A sum of squares for a cluster–Ising model on an infinite comb

Each site has a spin ½ with Pauli matrices X, Y, Z, and a string is a product of these. H is the sum of h over all shifts of the site numbers by multiples of 2. Enclose the ground-state energy per cell, e₀, for
  (a) h = −2Z₁X₃Z₄Z₅ − Z₁X₂ + Y₁Y₂ + Y₁Y₃
  (b) h = −Z₁X₃Z₄Z₅ − Z₁X₂ + X₁X₂ + X₁X₃

Bounds are rounded outwards (lower ones down, upper ones up). Unless stated otherwise, percentages come from the rounded numbers as printed.

(a) Giving each term its own lowest eigenvalue, e₀ ≥ −5. The aim is to write the energy as a constant plus squares A†A, whose means cannot be negative. H is unchanged by shifts. Average the ground state over them, and write ≃ between operators that then have equal means. In A†A, two strings with real coefficients leave a cross term only if they commute, and a relative factor i reverses that. Take
  A₁ = 1 − Z₁X₂ + Y₁Y₂ − X₁Z₂
    A₁² = 4 − 4Z₁X₂ + 4Y₁Y₂ − 4X₁Z₂
  A₂ = 5 − 4Z₁X₃Z₄Z₅ + 2Y₅Y₇ + 2X₅Z₆
    A₂² = 49 − 40Z₁X₃Z₄Z₅ + 20Y₅Y₇ + 20X₅Z₆ ≃ 49 − 40Z₁X₃Z₄Z₅ + 20Y₁Y₃ + 20X₁Z₂
Let W = 5A₁² + A₂², and compare it with the energy term by term:
operator | coefficient in W | in 20h
Z₁X₃Z₄Z₅ | −40 | −40
Z₁X₂ | 5·(−4) = −20 | −20
Y₁Y₂ | 5·4 = 20 | 20
Y₁Y₃ | 20 | 20
X₁Z₂ | 5·(−4) + 20 = 0 | 0
1 | 5·4 + 49 = 69 | 0
So 20h ≃ W − 69. As ⟨W⟩ ≥ 0, e₀ ≥ −3.45.

For an upper bound, start from the uniform mixture with Z₁X₂ = Z₃X₄ = Z₁X₃Z₄Z₅ = Z₃X₅Z₆Z₇ = 1, repeated every four sites. With c = cos θ and s = sin θ, U = exp(iθG/2) has U†PU = cP + i·sPG if P anticommutes with G. Apply U, with all its repeats, in turn for
  G = Y₃X₅X₆, c₁ = 40/41, s₁ = −9/41
  G = Y₁X₃X₄, c₂ = 40/41, s₂ = −9/41
Only products of the fixed strings have nonzero means in the starting state, so ⟨Z₁X₃Z₄Z₅⟩ = ⟨Z₁X₂⟩ = ⟨Z₃X₅Z₆Z₇⟩ = ⟨Z₃X₄⟩ = c₁c₂ = 1600/1681, ⟨Y₁Y₂⟩ = ⟨Y₃Y₄⟩ = 0, ⟨Y₁Y₃⟩ = c₁s₂ = −360/1681, ⟨Y₃Y₅⟩ = s₁c₂ = −360/1681. The terms of h and of its shift by 2 give e₀ ≤ [−2·(1600/1681) − 1600/1681 − 360/1681 − 2·(1600/1681) − 1600/1681 − 360/1681]/2 = −5160/1681 ≤ −3.0696.

Hence −3.45 ≤ e₀ ≤ −3.0696, a gap of 12% of the trial energy's depth below the spectrum's mean (at 0). A ring of 12 sites gives −3.185 (uncertified). Of the unrounded lower bound's slack in that ring, in shares rounded to add up, the squares in turn hold 9%, 91%.

(b) Term by term, e₀ ≥ −4. Average as before. Take
  A₁ = 8 − 8Z₃X₄ − 3iX₁Y₃X₄ − 4X₂X₃
    A₁†A₁ = 153 − 128Z₃X₄ − 64X₂X₃ + 48X₁X₃ − 24X₁X₂Z₃X₄ ≃ 153 − 128Z₁X₂ − 64X₂X₃ + 48X₁X₃ − 24X₁X₂Z₃X₄
  A₂ = 4 − 6Z₁X₃Z₄Z₅ + 3X₁X₂ + 2Z₃X₄ − 2iZ₁X₃Z₄Y₅X₆ − 2iZ₁X₃Z₄Y₅X₇
    A₂†A₂ = 73 − 48Z₁X₃Z₄Z₅ + 24X₁X₂ + 16Z₃X₄ − 24Z₁Y₃Y₄Z₅ + 24X₅X₆ + 24X₅X₇ + 12X₁X₂Z₃X₄ − 12Y₁X₂X₃Z₄Y₅X₆ − 12Y₁X₂X₃Z₄Y₅X₇ + 8X₆X₇ ≃ 73 − 48Z₁X₃Z₄Z₅ + 48X₁X₂ + 16Z₁X₂ − 24Z₁Y₃Y₄Z₅ + 24X₁X₃ + 12X₁X₂Z₃X₄ − 12Y₁X₂X₃Z₄Y₅X₆ − 12Y₁X₂X₃Z₄Y₅X₇ + 8X₂X₃
  A₃ = 6 − 2Z₃X₅Z₆Z₇ − 2Z₅X₆ + 2X₅X₆ + 2X₅X₇ + iY₁X₂X₃Z₄Z₅
    A₃†A₃ = 53 − 24Z₃X₅Z₆Z₇ − 24Z₅X₆ + 24X₅X₆ + 24X₅X₇ + 8Z₃Y₅Y₆Z₇ + 8X₆X₇ + 4Y₁X₂X₃Z₄Y₅X₆ + 4Y₁X₂X₃Z₄Y₅X₇ ≃ 53 − 24Z₁X₃Z₄Z₅ − 24Z₁X₂ + 24X₁X₂ + 24X₁X₃ + 8Z₁Y₃Y₄Z₅ + 8X₂X₃ + 4Y₁X₂X₃Z₄Y₅X₆ + 4Y₁X₂X₃Z₄Y₅X₇
Let W = A₁†A₁ + 2A₂†A₂ + 6A₃†A₃:
operator | in W | in 240h
Z₁X₃Z₄Z₅ | 2·(−48) + 6·(−24) = −240 | −240
Z₁X₂ | −128 + 2·16 + 6·(−24) = −240 | −240
X₁X₂ | 2·48 + 6·24 = 240 | 240
X₁X₃ | 48 + 2·24 + 6·24 = 240 | 240
X₂X₃ | −64 + 2·8 + 6·8 = 0 | 0
X₁X₂Z₃X₄ | −24 + 2·12 = 0 | 0
Z₁Y₃Y₄Z₅ | 2·(−24) + 6·8 = 0 | 0
Y₁X₂X₃Z₄Y₅X₆ | 2·(−12) + 6·4 = 0 | 0
Y₁X₂X₃Z₄Y₅X₇ | 2·(−12) + 6·4 = 0 | 0
1 | 153 + 2·73 + 6·53 = 617 | 0
So 240h ≃ W − 617. Thus e₀ ≥ −617/240 ≥ −2.5709.

For an upper bound, start from the uniform mixture with X₁X₂ = X₁X₃ = −1, repeated every two sites. Apply U, with all its repeats, in turn for
  G = Y₁, c₁ = 24/25, s₁ = −7/25
  G = Z₁Y₄Z₅, c₂ = 40/41, s₂ = −9/41
Then ⟨Z₁X₃Z₄Z₅⟩ = −c₁c₂²s₂ = 13824/68921, ⟨Z₁X₂⟩ = −s₁c₂ = 56/205, ⟨X₁X₂⟩ = −c₁c₂³ = −61440/68921, ⟨X₁X₃⟩ = −c₁²c₂⁴ = −2359296/2825761. This gives ⟨h⟩ = −13824/68921 − 56/205 − 61440/68921 − 2359296/2825761 ≤ −2.2001.

Hence −2.5709 ≤ e₀ ≤ −2.2001, a gap of 17% of the trial energy's depth below the spectrum's mean (at 0). A ring of 12 sites gives −2.291. The squares hold 21%, 26%, 53%.